Frustrating spins 1/2 on a triangular antiprism

All 6 sites have spin s = 1/2. H = Σ J Sᵢ·Sⱼ over 12 bonds:
J = 1 on 1–2, 1–3, 1–5, 3–4, 4–5, 4–6
J = x on 1–4, 2–3, 2–5, 2–6, 3–6, 5–6
As x rises from 0, bound the first point x* at which the ground state's total spin changes.

Bounds are rounded outwards (lower ones down, upper ones up), and the intercepts and slopes of the states' lines are rounded up. Percentages come from the printed bounds.

Write H = A + xB. For x ≤ 0, Lieb–Mattis applies to the sublattices {1,4} and {2,3,5,6}, of spins 2×1/2 = 1 and 4×1/2 = 2, so S = 1. Let E be the lowest energy with S = 1, and F that of the other 3 sectors. Certified diagonalization (<0.1 s) gives, at x = 0:
S | multiplets | energy ≥ | slope ⟨B⟩ ≤
0 | 5 | −2.119 | −0.605
1 | 9 | −2.452 | 1.292
2 | 5 | −0.867 | 1.367
3 | 1 | 1.499 | 1.501

Split B into solvable pieces, with S(…) summing spins:
  0.5 S(2,6)·S(3,5) ≥ −0.5×1×(1 + 1) = −1
  0.25 S(2,3,6)² ≥ 0.25×(1/2)×(3/2) = 0.1875; likewise S(2,5,6)²
  S₁·S₄ ≥ −(1/2)×(1/2 + 1) = −0.75
Pairs in several pieces get their full J: 2×0.5 = 1 on 2–3, 2–6 (and pairs equivalent by symmetry). Subtract the squares' s(s+1) terms, 1.5×0.75 = 1.125. So B ≥ −1 + 2×0.1875 − 0.75 − 1.125 = −2.5. By Weyl, F ≥ −2.119 − 2.5x while E's state at x = 0 gives E ≤ −2.451 + 1.292x, so x* ≥ 0.332/3.792 ≥ 0.0875.

E and F are concave, so they lie above their chords and below their states' lines ⟨A⟩ + x⟨B⟩. The spin holds while one of E's lines is under F's chords, and has changed once one of F's lines is under E's chords. A coarse scan first finds the spin changed at x = 0.5, so start there.
x = 0.5: E ≥ −1.909 with line −2.263 + 0.712x, and F ≥ −2.458 (S = 0) with line −2.06 − 0.792x.
  −2.451 + 1.292x minus F's chord is −0.332 at 0 and 0.653 at 0.5, so x* ≥ 0.5×0.332/0.985 ≥ 0.168.
  S = 0's line from x = 0, −2.118 − 0.605x, minus E's chord is 0.334 at 0 and −0.5115 at 0.5, so x* ≤ 0.5×0.334/0.8455 ≤ 0.198.
x = 0.18: E ≥ −2.2273 with line −2.441 + 1.1876x, and F ≥ −2.2305 (S = 0) with line −2.114 − 0.6462x.
  −2.441 + 1.1876x minus F's chord is −0.322 at 0 and 0.003268 at 0.18, so x* ≥ 0.18×0.322/0.325268 ≥ 0.1781.
  −2.114 − 0.6462x minus E's chord is 0.338 at 0 and −0.003016 at 0.18, so x* ≤ 0.18×0.338/0.341016 ≤ 0.1785.

So 0.1781 ≤ x* ≤ 0.1785. The width is 0.22% of the lower end, and Weyl's bound reached 49% of that end. To first order in x, S = 0 would cross at (−2.119 + 2.452)/(1.292 + 0.605) ≈ 0.176. Classical spins start to cant near 0.157. Further diagonalization finds a ground state with S = 0 at x = 0.179, 0.5, 1, 1.5, 2, 3, 5 and 10.